Sharing the kinetic energy among the terms of the potential −0.5/r + r⁴ in four dimensions

In the continuum in four dimensions, H = −∇² + V(r) (ħ = 1, mass ½), with V(r) = −0.5/r + r⁴. Bound the lowest level E for ℓ = 0, ℓ = 2 and ℓ = 4 by splitting H into two one-term problems. Errors, in brackets, are relative to the kinetic energy.

Bounds are rounded outwards (lower ones down, upper ones up), and the scaled levels ε are rounded down. Errors come from the printed numbers.

Give each term a share x of T = −∇². The lowest level of a sum is at least the sum of the lowest levels, which by scaling are 0.25ε/x for −0.5/r and x^(2/3) ε for r⁴. Each ε is the level for coefficients of unit size. It depends on λ, where the centrifugal term is (λ² − ¼)/r². For −1/r, ε = −1/(1 + 2λ)². Validated node counts bound ε from below in the other cases. The best shares make ⟨T⟩ equal in the pieces' own ground states. Next, λ²/r² can have its own shares y, so that a piece's kinetic part is proportional to x(−d²/dr² − 1/(4r²)) + yλ²/r², and its own λ is λ√(y/x). The best y make the pieces agree on ⟨1/r²⟩ too. Moments are uncertified, as is a piece's slack, which is its energy in the true state minus its lowest level. Errors are measured from the middle of the true level's interval.

For ℓ = 0, λ = 1, and the true level has 4.81152 < E < 4.81153, ⟨T⟩ ≈ 3.70 and ⟨1/r²⟩ ≈ 1.75. With ε = −1/9 and 5.39422, equal shares give −0.056 + 3.398, or E ≥ 3.34 (40%), and ⟨T⟩ ≈ 0.111 and 4.53. Shares 0.0866 and 0.9134 give −0.3208 + 5.0781, or E ≥ 4.757 (1.5%), with ⟨T⟩ ≈ 3.70 and 3.71, and ⟨1/r²⟩ ≈ 2.47 and 1.71. With both kinds of share:
term | x | y | own λ | ε | level | ⟨1/r²⟩ | share of slack
−0.5/r | 0.029 | 0.138 | 2.1814 | −0.0347703 | −0.29974 | 1.77 | 96%
r⁴ | 0.971 | 0.862 | 0.94220 | 5.20346 | 5.10237 | 1.76 | 4%
This sums to E ≥ 4.8026 (0.24%), so y removes 84% of the error. The radial function exp(−½(r/b)²) has ⟨H⟩ ≈ 2/b² − 0.443113/b + 6b⁴. At b = 0.731 that is 3.7428 − 0.6062 + 1.7133, so E ≤ 4.850 (1.0%). The radial function exp(−½(r/b)^2.3) has ⟨H⟩ ≈ 2.567087/b² − 0.4891916/b + 3.53996b⁴. At b = 0.833 that is 3.69956 − 0.58726 + 1.70443, so E ≤ 4.8168 (0.14%).

For ℓ = 2, λ = 3, and the true level has 12.44430 < E < 12.44431, ⟨T⟩ ≈ 8.63 and ⟨1/r²⟩ ≈ 0.688. With ε = −1/49 and 12.8431, equal shares give −0.010 + 8.091, or E ≥ 8.08 (51%), and ⟨T⟩ ≈ 0.0204 and 10.8. Shares 0.0243 and 0.9757 give −0.2100 + 12.6342, or E ≥ 12.424 (0.24%), with ⟨T⟩ ≈ 8.64 and 8.63, and ⟨1/r²⟩ ≈ 0.823 and 0.686. With both kinds of share:
term | x | y | own λ | ε | level | ⟨1/r²⟩
−0.5/r | 0.0054 | 0.0302 | 7.0946 | −0.00433442 | −0.20067 | 0.690
r⁴ | 0.9946 | 0.9698 | 2.9624 | 12.6896 | 12.64388 | 0.688
This sums to E ≥ 12.4432 (0.013%), so y removes 95% of the error. The radial function r² exp(−½(r/b)^2.4) has ⟨H⟩ ≈ 6.02906/b² − 0.333771/b + 8.63882b⁴. At b = 0.836 that is 8.62655 − 0.39925 + 4.21968, so E ≤ 12.4470 (0.031%).

For ℓ = 4, λ = 5, and the true level has 21.256241 < E < 21.256242, ⟨T⟩ ≈ 14.4 and ⟨1/r²⟩ ≈ 0.466. With ε = −1/121 and 21.59, equal shares give −0.004 + 13.60, or E ≥ 13.5 (54%), and ⟨T⟩ ≈ 0.00826 and 18.1. Shares 0.012 and 0.988 give −0.1722 + 21.4169, or E ≥ 21.244 (0.085%), with ⟨T⟩ ≈ 14.3 and 14.5, and ⟨1/r²⟩ ≈ 0.522 and 0.466. With both kinds of share:
term | x | y | own λ | ε | level | ⟨1/r²⟩
−0.5/r | 0.0024 | 0.0138 | 11.990 | −0.00160268 | −0.166946 | 0.465
r⁴ | 0.9976 | 0.9862 | 4.9713 | 21.4571 | 21.422755 | 0.466
This sums to E ≥ 21.25580 (0.0031%), so y removes 96% of the error. The radial function r⁴ exp(−½(r/b)^2.4) has ⟨H⟩ ≈ 9.59198/b² − 0.272295/b + 16.2098b⁴. At b = 0.815 that is 14.44086 − 0.33410 + 7.15168, so E ≤ 21.2585 (0.016%).